The ground-state spin of spins 5/2 on a triangulated polyhedron with 9 vertices

All 9 sites have spin s = 5/2. H = Σ J Sᵢ·Sⱼ over 21 bonds:
J = 1 on the path 1–2–…–9, 1–3, 1–9, 2–5, 2–8, 2–9, 3–5, 3–6, 3–9, 4–6, 5–8, 6–8, 6–9, 7–9
Without diagonalizing, which total spin from 1/2 to 45/2 has the least energy E(S)? M is the total Sᶻ.

Bounds are rounded outwards (lower ones down, upper ones up). Differences and the percentage come from the printed bounds.

Lieb–Mattis fails on the loop 1–2–3–1, with its 3 antiferromagnetic bonds. A best collinear state turns 2, 3, 6, 7 down and frustrates 1–9, 2–3, 3–6, 4–5, 5–8, 6–7, 8–9, for an energy −131.25 + 2×43.75 = −43.75 and |M| = 5/2.

S(A) sums the spins on the sites A, and a ⊗ b → c gives the sizes of two spins and of their sum. In a coupled state Sᵢ acts as gᵢS(A) (projection theorem), with g = 1 at first. Joining A to B adds the energy K times the product S(A)·S(B), where K = Σ J gᵢgⱼ over the bonds between them:
  Align S(2,6) to 5: g = 1/2.
  S(2,6) with S₃, 5 ⊗ 5/2 → 5/2: product (8.75 − 30 − 8.75)/2 = −15, K = 2×1×(1/2) = 1, energy −15; g scales by (30 − 15)/8.75 = 12/7 and −5/7.
  S(2,3,6) with S₈, 5/2 ⊗ 5/2 → 1: product (2 − 8.75 − 8.75)/2 = −7.75, K = 2×1×(6/7) = 12/7, energy −93/7; g scales by 1/2 and 1/2.
  S(2,3,6,8) with S₄, 1 ⊗ 5/2 → 7/2: product (15.75 − 2 − 8.75)/2 = 2.5, K = 1×(−5/14) + 1×(3/7) = 1/14, energy 5/28; g scales by (2 + 2.5)/15.75 = 2/7 and 5/7.
  S(2,3,4,6,8) with S₅, 7/2 ⊗ 5/2 → 1: product (2 − 15.75 − 8.75)/2 = −11.25, K = 2×1×(6/49) + 1×(−5/49) + 1×(5/7) + 1×(1/7) = 1, energy −11.25; g scales by (15.75 − 11.25)/2 = 9/4 and −5/4.
  S(2…6,8) with S₇, 1 ⊗ 5/2 → 3/2: product (3.75 − 2 − 8.75)/2 = −3.5, K = 1×(27/98) + 1×(9/28) = 117/196, energy −117/56; g scales by (2 − 3.5)/3.75 = −2/5 and 7/5.
  S₁ with S(2…8), 5/2 ⊗ 3/2 → 4: product (20 − 8.75 − 3.75)/2 = 3.75, K = 1×(−27/245) + 1×(9/98) = −9/490, energy −27/392; g scales by (8.75 + 3.75)/20 = 5/8 and 3/8.
  S(1…8) with S₉, 4 ⊗ 5/2 → 3/2: product (3.75 − 20 − 8.75)/2 = −12.5, K = 1×(5/8) + 2×1×(−81/1960) + 1×(27/784) + 1×(21/40) + 1×(−27/560) = 59/56, energy −1475/112.
So min E ≤ −15 − 93/7 + 5/28 − 11.25 − 117/56 − 27/392 − 1475/112 < −54.684, with S = 3/2. A matrix-product state certifies E(3/2) ≤ −57.142. Any sector with a lower bound above that is out.

Split H − 4M into solvable pieces, whose minima add up to a lower bound. M′ is a piece's own M:
  0.5 S(2,5,8)² − 2M′ is least at spin 3/2: 0.5×3.75 − 2×(3/2) = −1.125
  0.5 S(1,2,3,9)² − 2M′ is least at spin 1: 0.5×2 − 2×1 = −1; likewise S(3,4,5,6)² and S(6,7,8,9)²
The pieces' fields total 2 on 1, 4, 7; 2×2 = 4 on 2, 3, 5, 6, 8, 9. The field missing on single spins costs at most 3×2×(5/2) = 15. Subtract the squares' s(s+1) terms, 65.625. The sum is −1.125 − 3×1 − 15 − 65.625 = −84.75, so at M = S, E(S) ≥ −84.75 + 4S. That reaches −57.142 at S ≈ 6.90, and excludes S ≥ 15/2.

A moment bound minimizes ⟨H⟩ requiring only ⟨O†O⟩ ≥ 0 for spin polynomials O of a given degree (at degree 3, scalars and vectors on connected sites), and that S² acts as S(S+1) in the moments used. Optimality adds two facts about a sector's lowest state: ⟨[H, Sᵢ·Sⱼ×Sₖ]⟩ = 0, and ⟨[O, [H, O]]⟩ ≥ 0 for O = Σ c Sᵢ·Sⱼ. Certified bounds on E(S) (costs are for S = 3/2), with a dash where one wasn't run:
S | multiplets | degree 1 (9 moments, <0.1 s) ≥ | degree 2 (138, <0.1 s) ≥ | + optimality (138, 0.1 s) ≥ | + degree 3 (1175, 2 s) ≥ | trial ≤
1/2 | 26,775 | −65.626 | −58.910 | −58.690 | −57.761 | −57.061
3/2 | 50,904 | −65.626 | −58.973 | −58.816 | −57.884 | −57.142
5/2 | 70,146 | −65.626 | −58.866 | −58.660 | −57.792 | −57.104
7/2 | 83,000 | −65.626 | −58.332 | −58.131 | −57.388 | −56.752
9/2 | 88,900 | −65.466 | −57.245 | −57.085 | – | –
11/2 | 88,200 | −64.417 | −55.416 | – | – | –
13/2 | 82,005 | −62.375 | −52.692 | – | – | –
The spins not listed are already excluded.

Degree 1 removes none; degree 2 removes S = 11/2 and 13/2; optimality removes S = 9/2; degree 3 removes none. E(3/2) is enclosed to 0.742 (1.3% of 57.142). The bounds don't decide among S = 1/2 to 7/2. The trial energy for S = 5/2 is 0.038 above that for 3/2, and E(5/2) is enclosed to 0.688.

Uncertified mean ⟨Sᶻᵢ⟩ at M = S = 3/2 in the last relaxation (trial state in brackets): 0.96 (0.93) on {1,4,7}, −0.01 (0.01) on {2,5,8}, −0.45 (−0.44) on {3,6,9}.